Envelope bounds from Coulomb and oscillator tangents

(a) A particle in three dimensions has H = −∇² + V with V = r²/2 + 4√r (ħ²/2m = 1). E(n, ℓ) is the level with n radial nodes and angular momentum ℓ. Enclose E(0, 1), E(0, 2) and E(1, 5).
(b) As in (a), with V = r² + 4√r.

Bounds are rounded outwards (lower ones down, upper ones up). Percentage gaps come from the rounded numbers as printed.

(a) Here V′ = r + 2/√r, and
  (r²V′)′ = 3r² + 3√r ≥ 0
  (V′/r)′ = −3/r^(5/2) ≤ 0
So V is convex in −1/r and concave in r². It lies above each tangent A − Z/r, with levels A − Z²/(2n + 2ℓ + 2)², and below each tangent B + ω²r², with levels B + ω(4n + 2ℓ + 3).

E(0, 1). The best Coulomb contact solves r³V′ = 8, near r = 1.37. At r = 36/25, Z = r²V′ = 100656/15625 and A = V + rV′ = 6444/625, so E ≥ 6444/625 − (25164/15625)² > 7.71. For the oscillator r³V′ = 25/2 near 1.58. At r = 25/16, ω² = V′/(2r) = 253/250 and B = V − rV′/2 = 15/4, so E ≤ 15/4 + 5√(253/250) = 15/4 + √2530/10 < 8.78.

E(0, 2). The best Coulomb contact solves r³V′ = 18, near r = 1.77. At r = 16/9, Z = r²V′ = 7552/729 and A = V + rV′ = 344/27, so E ≥ 344/27 − (3776/2187)² > 9.75. For the oscillator r³V′ = 49/2 near 1.94. At r = 49/25, ω² = V′/(2r) = 593/686 and B = V − rV′/2 = 21/5, so E ≤ 21/5 + 7√(593/686) = 21/5 + √8302/14 < 10.71.

E(1, 5). The best Coulomb contact solves r³V′ = 98, near r = 2.89. At r = 25/9, Z = r²V′ = 22375/729 and A = V + rV′ = 1165/54, so E ≥ 1165/54 − (22375/10206)² > 16.76. For the oscillator r³V′ = 289/2 near 3.22. At r = 49/16, ω² = V′/(2r) = 471/686 and B = V − rV′/2 = 21/4, so E ≤ 21/4 + 17√(471/686) < 19.34.

The bounds, and their gap as a share of the state's kinetic energy, are
level | lower | upper | numerical (uncertified) | kinetic energy (uncertified) | gap
E(0, 1) | 7.71 | 8.78 | 8.582 | 2.48 | 43%
E(0, 2) | 9.75 | 10.71 | 10.552 | 3.25 | 30%
E(1, 5) | 16.76 | 19.34 | 19.082 | 6.94 | 37%

(b) Here V′ = 2r + 2/√r, and
  (r²V′)′ = 6r² + 3√r ≥ 0
  (V′/r)′ = −3/r^(5/2) ≤ 0
So V is convex in −1/r and concave in r².

E(0, 1). The best Coulomb contact solves r³V′ = 8, near r = 1.23. At r = 81/64, Z = r²V′ = 904689/131072 and A = V + rV′ = 47331/4096, so E ≥ 47331/4096 − (904689/524288)² > 8.57. For the oscillator r³V′ = 25/2 near 1.41. At r = 36/25, ω² = V′/(2r) = 341/216 and B = V − rV′/2 = 18/5, so E ≤ 18/5 + 5√(341/216) = 18/5 + 5√2046/36 < 9.89.

E(0, 2). The best Coulomb contact solves r³V′ = 18, near r = 1.56. At r = 25/16, Z = r²V′ = 23625/2048 and A = V + rV′ = 3795/256, so E ≥ 3795/256 − (7875/4096)² > 11.12. For the oscillator r³V′ = 49/2 near 1.71. At r = 16/9, ω² = V′/(2r) = 91/64 and B = V − rV′/2 = 4, so E ≤ 4 + 7√(91/64) = 4 + 7√91/8 < 12.35.

E(1, 5). The best Coulomb contact solves r³V′ = 98, near r = 2.50. At r = 64/25, Z = r²V′ = 652288/15625 and A = V + rV′ = 18288/625, so E ≥ 18288/625 − (46592/15625)² > 20.36. For the oscillator r³V′ = 289/2 near 2.78. At r = 25/9, ω² = V′/(2r) = 152/125 and B = V − rV′/2 = 5, so E ≤ 5 + 17√(152/125) = 5 + 34√190/25 < 23.75.

The bounds, and their gap as a share of the state's kinetic energy, are
level | lower | upper | numerical (uncertified) | kinetic energy (uncertified) | gap
E(0, 1) | 8.57 | 9.89 | 9.697 | 3.14 | 42%
E(0, 2) | 11.12 | 12.35 | 12.199 | 4.19 | 29%
E(1, 5) | 20.36 | 23.75 | 23.517 | 9.34 | 36%